Electron capture from Li²⁺ (n = 3) into Ne⁹⁺ (n = 8)

An electron in ℝ³ has H = −½Δ − 10/r_A − 3/r_B in atomic units, with A and B fixed R apart. In ξ = (r_A+r_B)/R and η = (r_B−r_A)/R, the level 9kσ of NeLi¹²⁺ has axial angular momentum m = 0, one node in ξ and 7 nodes in η, and 10lσ has one more in η (the names are those of the united atom). How close do their energies E come for 15 ≤ R ≤ 25?

Bounds are rounded outwards (lower ones down, upper ones up). Percentages and the tables' bounds on the gap come from the printed numbers.

A's n = 8 parabolic state with n₁ = 1, n₂ = 6 has E ≈ −25/32 − 3/R − 18/R² − 2088/(25R³), and B's n = 3 state with n₂ = 1 has E ≈ −1/2 − 10/R + 40/R³. To order 1/R these uncertified curves meet at 7/(9/32) = 24.9, and with all their terms at 20.8. Their combinations have 6 + 1 = 7 or 8 nodes in η.

With E = −2p²/R², 2r_Ar_B(H−E) is the sum of X = −∂(ξ²−1)∂ + p²(ξ²−1) − 13Rξ on ξ > 1 and Y = −∂(1−η²)∂ + p²(1−η²) − 7Rη on |η| < 1. Both levels use X's second eigenvalue α, with Y's eighth or ninth β. Those never coincide, so 9kσ and 10lσ can't cross. As α + β grows with p and vanishes at a level, the level is above a trial energy exactly when α + β > 0 there. On Laguerre and Legendre series, X and Y are diagonal plus a sum of squares. Dropping the squares beyond a cut gives exact floors under α and β, and zeroing the coefficients beyond it gives ceilings.
At R = 20.95 and p = 14.66, 9kσ has α ≤ −210.08 and β ≤ 209.92, so α + β ≤ −0.16, and 10lσ has α ≥ −210.1 and β ≥ 210.3, so α + β ≥ 0.2. In Y, 214.9(1−η²) − 146.7η crests at η = −0.34 with the value 239.9, 30.0 above 9kσ's β ≈ 209.9, so the electron has to tunnel from B to A.

At 20.95, cuts at N Laguerre and L Legendre terms give:
N | L | 9kσ | 10lσ | apart by at least | time
3 | 14 | [−2.08, −0.97] | [−1.60, −0.85] | overlap | 20 ms
3 | 16 | [−1.59, −0.97] | [−1.27, −0.90] | overlap | 30 ms
3 | 18 | [−1.26, −0.97] | [−1.04, −0.94] | overlap | 30 ms
4 | 20 | [−1.003, −0.979] | [−0.980, −0.972] | overlap | 30 ms
4 | 23 | [−0.9813, −0.9801] | [−0.9789, −0.9777] | 0.0012 | 30 ms
5 | 26 | [−0.98028, −0.98026] | [−0.97791, −0.97789] | 0.00235 | 30 ms

From 15 to 25 the two trade places. The last column has each one's probability (uncertified) of being on B's side of the crest in Y's potential.
R | 9kσ | 10lσ | gap ≤ | on B
15 | [−1.180, −1.179] | [−1.096, −1.095] | 0.085 | 0.86, 0.20
20.5 | [−0.9902, −0.9901] | [−0.9850, −0.9849] | 0.0053 | 0.89, 0.11
20.8 | [−0.9833, −0.9832] | [−0.9805, −0.9804] | 0.0029 | 0.68, 0.32
20.95 | [−0.980267, −0.980266] | [−0.977897, −0.977896] | 0.00238 | 0.40, 0.60
21.1 | [−0.9778, −0.9777] | [−0.9750, −0.9749] | 0.0029 | 0.16, 0.84
21.5 | [−0.9724, −0.9723] | [−0.9663, −0.9662] | 0.0062 | 0.02, 0.98
25 | [−0.938, −0.937] | [−0.901, −0.900] | 0.038 | <0.01, >0.99

A table says nothing between its rows, but the product RE falls as R grows, by the virial theorem. So on a stretch [x, y] the gap is at least (y × 10lσ's floor at y − x × 9kσ's ceiling at x)/y. For instance,
on [24.04, 25], (24.04×0.945 − 25×0.901)/25 ≥ 0.00771;
on [23.32, 24.04], (23.32×0.952 − 24.04×0.917)/24.04 ≥ 0.00648;
on [22.77, 23.32], (22.77×0.957 − 23.32×0.93)/23.32 ≥ 0.00442;
on [20.972, 20.997], (20.972×0.97987 − 20.997×0.97701)/20.997 ≥ 0.00169;
on [20.948, 20.972], (20.948×0.9803 − 20.972×0.97749)/20.972 ≥ 0.00168;
on [20.924, 20.948], (20.924×0.98074 − 20.948×0.97794)/20.948 ≥ 0.00167;
on [15.3, 16.7], (15.3×1.166 − 16.7×1.056)/16.7 ≥ 0.0122;
on [15, 15.3], (15×1.179 − 15.3×1.089)/15.3 ≥ 0.0668.
40 stretches prove a gap of at least 0.00150, 76 stretches (2.0 s) prove 0.00220, and 145 stretches (5.0 s) prove 0.00233. So the least gap is in [0.00233, 0.00238], which fixes it to 2.1%; its top end is 0.48% of Li²⁺'s n = 3 binding energy.

The slopes of the two series differ by 7/R² − 36/R³ − 371/R⁴ = 0.0101 at R = 21.0. With that, Landau–Zener theory (no bound) gives even odds of capture in one passage at the radial speed π(0.00238)²/(2 ln 2 × 0.0101) = 0.0013.